Certifying the spin gap of an acyclic C₁₄H₁₆ hydrocarbon in the Pariser–Parr–Pople model

The molecule is C₁₄H₁₆, with the SMILES C=CC(=C)C=C(C=C)C=C(C=C)C=C. Its 14 carbons, numbered in that order, have one π orbital each, and the 13 bonds are 1–2–3–4, 5–6–7–8, 9–10–11–12, 13–14, 3–5, 6–9 and 10–13. The Hamiltonian is H = −Σ tᵢⱼhᵢⱼ + U Σ nᵢ↑nᵢ↓ + Σ Vᵢⱼ(nᵢ − 1)(nⱼ − 1), where hᵢⱼ = Σσ (c†ᵢσ cⱼσ + h.c.) hops along a bond. The hopping tᵢⱼ is 2.2 eV on 2–3, 3–5, 6–7, 6–9, 10–11 and 10–13, and 2.6 eV on the other bonds, with U = 11.26 eV. The geometry is idealized as flat, with bonds of 1.4 Å and 120° angles; 1–2–3–5, 2–3–5–6, 3–5–6–7, 9–6–7–8, 5–6–9–10, 6–9–10–11, 13–10–11–12 and 9–10–13–14 are trans. The last sum has each pair of atoms once. At r Å apart, Vᵢⱼ is Ohno's form U/√(1 + (Ur/14.4)²) rounded to 0.01 eV, which at the shortest distances gives 7.59 eV at 1.40 Å, 5.25 eV at 2.425 Å and 4.68 eV at 2.80 Å.

For 14 π electrons in this finite lattice model, E(M) is the lowest energy with Sᶻ = M, that is, with total spin at least M. Is the ground state a singlet, and by what margin?

Bounds are rounded outwards (lower ones down, upper ones up). Gaps and percentages come from the rounded numbers.

The Hückel levels are ±5.162, ±4.483, ±3.717, ±2.600, ±2.222, ±1.823 and ±0.887 eV, so 14 free electrons close a shell below a gap of 1.774 eV. Atom by atom, the frontier orbitals are (0.15, 0.05, −0.15, −0.45, 0.42, 0.27, −0.09, −0.26, −0.30, −0.33, 0.11, 0.32, 0.11, 0.32) at −0.887 eV and (0.15, −0.05, −0.15, 0.45, −0.42, 0.27, 0.09, −0.26, 0.30, −0.33, −0.11, 0.32, −0.11, 0.32) at 0.887 eV. Atoms 1, 3, 6, 8, 10, 12 and 14 form one sublattice, against seven in the other, so Ovchinnikov's rule suggests S = 0.

Free electrons have −41.79 eV at M = 0 and −40.01 eV at M = 1. With the interaction, matrix-product states of bond dimension 200 give E(0) ≤ −30.003 eV and E(1) ≤ −28.334 eV.

The trial states suggest Δ = E(1) − E(0) ≈ 1.669 eV, but a positive lower bound on Δ needs a lower bound on E(1) above −30.003 eV. We minimize ⟨H⟩ over moments for which ⟨A†B⟩ is a positive semidefinite matrix, and verify the dual solution in interval arithmetic. The sector enters as ⟨A†Z⟩ = 0 for Z = Σnᵢ − 14 and, for M = 1, the total Sᶻ − 1. Moments are averaged over particle–hole conjugation. Rung 0 draws A and B from 1, cᵢσ, nᵢ, nᵢ↑nᵢ↓, cᵢ↑cᵢ↓ and the spins Sᵢ, and each later rung adds a family, all together with adjoints, spin-rotated images and i ↔ j.

rung | added | moments | seconds | E(0) ≥ | E(1) ≥ | Δ ≥ | Δ ≤
0 | – | 427 and 756 | 0.4 | −41.787 | −40.013 | −10.010 | 13.453
1 | nᵢ↓cᵢ↑ on the 14 atoms | 560 and 1029 | 0.7 | −34.541 | −33.421 | −3.418 | 6.207
2 | c†ᵢσ cⱼσ′ and cᵢσ cⱼσ′ on the 13 bonds | 1139 and 2436 | 8.1 | −30.967 | −29.645 | 0.358 | 2.633
3 | Sᶻᵢcⱼ↑ + S⁻ᵢcⱼ↓ on the 13 bonds | 1577 and 3312 | 15 | −30.697 | −29.310 | 0.693 | 2.363

Rung 2 is the first to prove Δ > 0, and the last bracket is 100% as wide as the expected gap. So the ground state is a singlet, as the sublattice count suggested, and these bounds put every other spin at least 0.693 eV higher. The differences of each rung's two lower bounds, 1.120, 1.322 and 1.387 eV from rung 1 on, are only estimates. At rung 1, a rotation-invariant mixture with only ⟨S²⟩ ≥ 2 has 560 moments and gives E(1) ≥ −34.541 eV, a loss of 1.120 eV.

Some uncertified moments at rung 3, beside the trial states', are:

moment | M = 0, optimum | M = 0, trial | M = 1, optimum | M = 1, trial
⟨Sᶻ₁⟩ | 0.000 | 0.000 | 0.037 | 0.000
⟨Sᶻ₂⟩ | 0.000 | 0.000 | 0.008 | 0.006
⟨Sᶻ₃⟩ | 0.000 | 0.000 | −0.003 | −0.024
⟨Sᶻ₄⟩ | 0.000 | 0.000 | 0.228 | 0.216
⟨Sᶻ₅⟩ | 0.000 | 0.000 | 0.176 | 0.222
⟨Sᶻ₆⟩ | 0.000 | 0.000 | 0.060 | 0.077
⟨Sᶻ₇⟩ | 0.000 | 0.000 | −0.003 | −0.014
⟨Sᶻ₈⟩ | 0.000 | 0.000 | 0.083 | 0.073
⟨h₁₂⟩ | 1.770 | 1.793 | 1.697 | 1.779
⟨h₂₃⟩ | 0.658 | 0.603 | 0.738 | 0.617
⟨h₃₄⟩ | 1.575 | 1.668 | 1.304 | 1.376
⟨h₃₅⟩ | 0.826 | 0.675 | 1.029 | 1.013
⟨h₅₆⟩ | 1.466 | 1.564 | 1.080 | 0.923
⟨h₆₇⟩ | 0.699 | 0.630 | 0.815 | 0.740
⟨h₆₉⟩ | 0.864 | 0.696 | 1.113 | 1.193
⟨h₇₈⟩ | 1.750 | 1.782 | 1.642 | 1.693